Ground-state bootstrap of three coupled Kerr oscillators with two-photon driving

Bosonic modes a, b and c have, with no cut-off on the number of quanta,
  H = a†²a² + a†a − 0.25(a†² + a²) + b†²b² + b†b − 0.25(b†² + b²) + c†²c² + c†c − 0.25(c†² + c²) + 2(a†b† + ab) + 2(b†c† + bc).
Bound its lowest eigenvalue E₀ on both sides.

Bounds, including derived ones, are rounded outwards (lower ones down, upper ones up). Widths and growth factors come from the printed numbers.

Means are taken in a ground state, averaged over (a, b, c) → (−a, −b, −c), (a, c) → (c, a) and complex conjugation, so they are real. The equations of motion are
  [a, H] = 2a†a² − 0.5a† + a + 2b†
  [b, H] = 2b†b² + 2a† − 0.5b† + b + 2c†
  [c, H] = 2c†c² + 2b† − 0.5c† + c
Stationarity, ⟨[O, H]⟩ = 0, gives
  O = a²: 4⟨a†a³⟩ + 4⟨a²⟩ − ⟨a†a⟩ + 4⟨b†a⟩ − 0.5 = 0
  O = a†b: −2⟨a†b†a²⟩ + 2⟨b†²ab⟩ + 2⟨a²⟩ + 2⟨ac⟩ − 2⟨b²⟩ = 0
  O = ab: 2⟨a†a²b⟩ + 2⟨b†ab²⟩ + 2⟨a†a⟩ + 2⟨ab⟩ − ⟨b†a⟩ + 2⟨c†a⟩ + 2⟨b†b⟩ + 2 = 0
  O = b²: 4⟨b†b³⟩ + 4⟨b†a⟩ + 4⟨b²⟩ − ⟨b†b⟩ + 4⟨c†b⟩ − 0.5 = 0
  O = c²: 4⟨c†c³⟩ + 4⟨c†b⟩ + 4⟨c²⟩ − ⟨c†c⟩ − 0.5 = 0
No operator lowers the ground energy, so ⟨O†[H, O]⟩ ≥ 0:
  O = a: −2⟨a†²a²⟩ + 0.5⟨a²⟩ − ⟨a†a⟩ − 2⟨ab⟩ ≥ 0
  O = a†: 2⟨a†²a²⟩ − 0.5⟨a²⟩ + 5⟨a†a⟩ + 2⟨ab⟩ + 1 ≥ 0
  O = b: −2⟨b†²b²⟩ − 2⟨ab⟩ + 0.5⟨b²⟩ − ⟨b†b⟩ − 2⟨bc⟩ ≥ 0
  O = b†: 2⟨b†²b²⟩ + 2⟨ab⟩ − 0.5⟨b²⟩ + 5⟨b†b⟩ + 2⟨bc⟩ + 1 ≥ 0
  O = a†a: ⟨a²⟩ − 2⟨ab⟩ ≥ 0
  O = a†b: 2⟨a†²b†a²b⟩ − 2⟨a†b†²ab²⟩ − 2⟨a†a²b⟩ − 0.5⟨b†a²b⟩ + 0.5⟨a†ab²⟩ + 4⟨a†b†ab⟩ − 2⟨a†abc⟩ + 2⟨b†ab²⟩ − 2⟨b†²b²⟩ − 4⟨ab⟩ + 0.5⟨b²⟩ − 2⟨bc⟩ ≥ 0

By themselves, squares O†O with O above degree 2 add nothing, since their leading terms can't cancel. They count in the rows that impose both ⟨O†O⟩ ≥ 0 and ⟨O†[H, O]⟩ ≥ 0. The table has the least and greatest ⟨H⟩ that the constraints allow, for all O up to a degree, from exactly checked semidefinite duals. The width between them is relative to 1.52, the best upper bound's gain over the best coherent state, whose energy is about −3.811.

constraints | free moments | lower | upper | width | seconds
squares only | 46 | −5.67 | none | — | 0.09
both, degree 2 | 81 | −5.66 | −3.18 | 1.6 | 0.3
both, degree 3 | 272 | −5.385 | −5.14 | 0.16 | 9

A trial state with 18 oscillator states a mode gives E₀ ≤ −5.329. With constraints left out at degree 3, each bound's distance from the opposite end of the best interval, [−5.385, −5.329], grows by the factor in brackets:

restriction | lower | upper
O above degree 2 only annihilates | −5.53 (×3.6) | −3.62 (×7.2)
O above degree 2 has at most one creation operator | −5.409 (×1.4) | −4.36 (×4.2)
no O above degree 2 mixes modes | −5.50 (×3.1) | −3.41 (×8.1)
⟨O†[H, O]⟩ ≥ 0 only to degree 2, stationarity kept | −5.386 (×1.0) | −4.69 (×2.8)
⟨O†O⟩ only to degree 2 | −5.46 (×2.3) | −4.77 (×2.5)

With ⟨H⟩ at most the trial state's energy, the constraints bound other means, beside uncertified values.

mean of | certified at degree 3 | an optimum with squares only
a†a | [0.95, 1.14] | 0.96
b†b | [1.49, 1.60] | 1.46
a†²a² | [0.70, 0.89] | 0.85
a†² + a² | [1.20, 1.45] | 1.49
a†b + b†a | [−1.94, −1.57] | −1.79
a†b† + ab | [−2.91, −2.77] | −2.89
a†b†ab | [1.96, 2.17] | 2.12

The best coherent state, rounded to a = −1, b = 1.2 and c = −1, gives E₀ ≤ −3.806. The ratio ⟨a†²a²⟩/⟨a†a⟩² is in [0.53, 0.99], so the number distribution is narrower than Poisson's. The covariance of a†a and b†b is positive, in [0.13, 0.76].